Proving the ground-state spin of a seven-site cluster with 15 bonds as the repulsion varies

The seven sites have one orbital each, and the 15 bonds are 1–2–3–4–5–6, 1–3, 1–4, 1–5, 2–5, 2–6, 3–5, 3–6, 3–7, 4–7 and 5–7. The Hamiltonian is H = −t Σ hᵢⱼ + U Σ nᵢ↑nᵢ↓ + V Σ (nᵢ − 1)(nⱼ − 1), where hᵢⱼ = Σσ (c†ᵢσ cⱼσ + h.c.) hops along a bond. Here t = −1 and V = 1 on the bonds, so energies are in units of |t|.

E(S) is the finite model's lowest energy with six electrons and total spin S. Which spin is lowest at each point of 6 ≤ U ≤ 16?

Lower bounds are rounded down, intervals where the spin is proved are rounded inwards, and those that contain a crossing outwards. Percentages come from the printed intervals.

The one-electron levels are −2, −1.640, −1 (twice), 0.135, 1 and 4.505, so six free electrons leave an open shell, with two in the two orbitals at −1. Values on a grid prove nothing in between, but each E is a minimum of functions linear in U, and so is concave. It therefore lies above the chord through any two lower bounds, between their points, and below the straight line ⟨H(U)⟩ of any one trial state, whose slope is that state's number of doubly occupied sites. The lower bounds below come from verified Cholesky factorizations (the numbers of multiplets are 490 for S = 0 and 588 for S = 1; 1.0 s in all), and the lines from the lowest state at each point, rounded upwards.

U | E(0) ≥ | line above E(0) | E(1) ≥ | line above E(1) | other spins ≥
6 | −5.9452 | −7.997 + 0.342U | −5.8179 | −7.8284 + 0.3351U | −5.2736
8 | −5.3983 | −7.1359 + 0.2173U | −5.3045 | −6.8607 + 0.1946U | −4.9897
10 | −5.0407 | −6.5084 + 0.1468U | −5.0110 | −5.9947 + 0.0984U | −4.8317
10.8 | −4.9312 | −6.3071 + 0.1275U | −4.9381 | −5.8506 + 0.0845U | −4.7871
12 | −4.7927 | −6.0467 + 0.1046U | −4.8468 | −5.6683 + 0.0685U | −4.7327
16 | −4.4763 | −5.4313 + 0.0597U | −4.6419 | −5.2535 + 0.0383U | −4.6160

The lines above E(1) from U = 12 and 16 meet at U ≈ 13.7351, at a height of −4.7274. The nearest rival chord, under the other spins, is at −4.6821 there and clears both ends too, so S = 1 on that whole interval. Between U = 10 and 10.8, the chord under E(1) minus the line −6.5084 + 0.1468U above E(0) goes from 0.0294 to −0.01514, which gives S = 0 from 10 up to 10.528. Between U = 10.8 and 10, the chord under E(0) minus the line −5.8506 + 0.0845U above E(1) goes from 0.0068 to −0.0351, which gives S = 1 from 10.8 down to 10.68. The points were chosen one at a time, each near the middle of a long stretch that was still open. Using every interval's chords and the lines from its two ends, they decide this much:

point added | proved | share of the range left open
6 and 16 | S = 0 on (6, 6.56); S = 1 on (15.11, 16) | 86%
12 | S = 0 on (6, 6.7); S = 1 on (11.57, 16) | 49%
8 | S = 0 on (6, 8.9); S = 1 on (11.36, 16) | 25%
10 | S = 0 on (6, 10.45); S = 1 on (11.04, 16) | 5.9%
10.8 | S = 0 on (6, 10.58); S = 1 on (10.68, 16) | 1.0%

The singlet and the triplet cross somewhere in 10.58 ≤ U ≤ 10.68. At U = 10.8 their lines' slopes are 0.1275 and 0.0845, so raising U favours the triplet.